Two electrons on a ring, between two solvable couplings

Two spin-polarized electrons on a ring have H = ½(p₁² + p₂²) + V, with V = 19/r along the chord r, for unit radius. For a radius of 19 bohr the energy is E/361 hartree. E is the lowest level with total angular momentum 0.

Bounds are rounded outwards (lower ones down, upper ones up), and λ's fraction of the way between the solvable couplings is rounded down. Relative errors come from the printed numbers.

Write the state as f(r) times the free state with momenta −1 and 1. On f, H = 1 + K + V, and means ⟨…⟩ have the weight r²(4 − r²)^(1/2) on [0, 2]. Here Krᵏ = ¼k(k + 4) rᵏ − k(k + 1) rᵏ⁻². With V = λ/r and ε = E − 1, f = Σcₖrᵏ needs k(k + 1)cₖ = λcₖ₋₁ + [¼(k − 2)(k + 2) − ε]cₖ₋₂, with c₀ = 1.

To end at degree 5 the series needs ε = 45/4, and then c₁ = (1/2)λ, c₂ = −15/8 + (1/12)λ², c₃ = −(55/96)λ + (1/144)λ³, c₄ = 99/128 − (121/1920)λ² + (1/2880)λ⁴, c₅ = (539/3840)λ − (67/19200)λ³ + (1/86400)λ⁵ and c₆ = −429/7168 + (2651/322560)λ² − (19/172800)λ⁴ + (1/3628800)λ⁶. The largest zero of c₆, λ ≈ 17.4043, gives the nodeless ground state f ≈ 1 + 8.702r + 23.37r² + 26.64r³ + 13.54r⁴ + 2.529r⁵.

To end at degree 6 the series needs ε = 15, and then c₁ = (1/2)λ, c₂ = −5/2 + (1/12)λ², c₃ = −(25/32)λ + (1/144)λ³, c₄ = 3/2 − (57/640)λ² + (1/2880)λ⁴, c₅ = (389/1280)λ − (301/57600)λ³ + (1/86400)λ⁵, c₆ = −1/4 + (1187/53760)λ² − (7/38400)λ⁴ + (1/3628800)λ⁶ and c₇ = −(1423/57344)λ + (4481/6021120)λ³ − (13/3225600)λ⁵ + (1/203212800)λ⁷. The largest zero of c₇, λ ≈ 23.8461, gives likewise f ≈ 1 + 11.92r + 44.89r² + 75.54r³ + 63.13r⁴ + 25.63r⁵ + 4.031r⁶.

ε(λ) is concave, being a minimum of linear functions, and λ = 19 lies at least 0.24771 of the way from 17.4043 to 23.8461, so ε ≥ 45/4 + 0.24771 × 15/4 ≥ 12.1789. The two exact states, used as trial states, give the tangents 45/4 + 1.5957 × 0.58899 ≤ 12.1899 and 15 − 4.8461 × 0.57625 ≤ 12.2075, whose slopes are their means of 1/r.

At λ = 19 itself, take ε = 12.15, the best from a scan, and stop at degree 6, working with exact coefficients and rounding only for display:
f ≈ 1 + 9.5r + 28.058r² + 35.797r³ + 21.170r⁴ + 5.1745r⁵ + 0.24903r⁶
(K + V − 12.15)f ≈ 0.07463r⁵ + 0.7097r⁶.
Both are positive, so Barta gives ε ≥ 12.15.
With 12.34 and degree 5:
f ≈ 1 + 9.5r + (2102/75)r² + 35.596r³ + 20.728r⁴ + 4.7150r⁵
(K + V − 12.34)f ≈ −0.3725r⁴ − 5.139r⁵.
Their signs differ everywhere, so the mean energy is lower and ε ≤ 12.34.

⟨Krᵏ⟩ = 0 and ⟨r⟩ = μ = (64/15)/π ≈ 1.358122 give ⟨r²⟩ = 2, ⟨r³⟩ = (16/7)μ, ⟨r⁴⟩ = 5, ⟨r⁵⟩ = (128/21)μ, ⟨r⁶⟩ = 14, ⟨r⁷⟩ = (4096/231)μ and ⟨r⁸⟩ = 42, and so on. So Barta's unrounded f has ⟨f²⟩ ≈ 167438, mean 12.15 + 0.0368309 and variance 8.86×10⁻⁵. The series ends at degree 6 with one change of sign at λ ≈ 14.41, where the second level is therefore at least 15, and it rises with λ, so Temple subtracts 8.86×10⁻⁵/(15 − 12.1868309).

Against the estimate ε ≈ 12.18681629 from 14 powers:
method | ε | relative error
chord | ≥ 12.1789 | 0.065%
series of degree 6 | ≥ 12.15 | 0.30%
Temple | ≥ 12.186799 | 0.00014%
better tangent | ≤ 12.1899 | 0.025%
series of degree 5 | ≤ 12.34 | 1.3%
mean of Barta's f | ≤ 12.186831 | 0.00012%
Hence 13.186799 ≤ E ≤ 13.186831.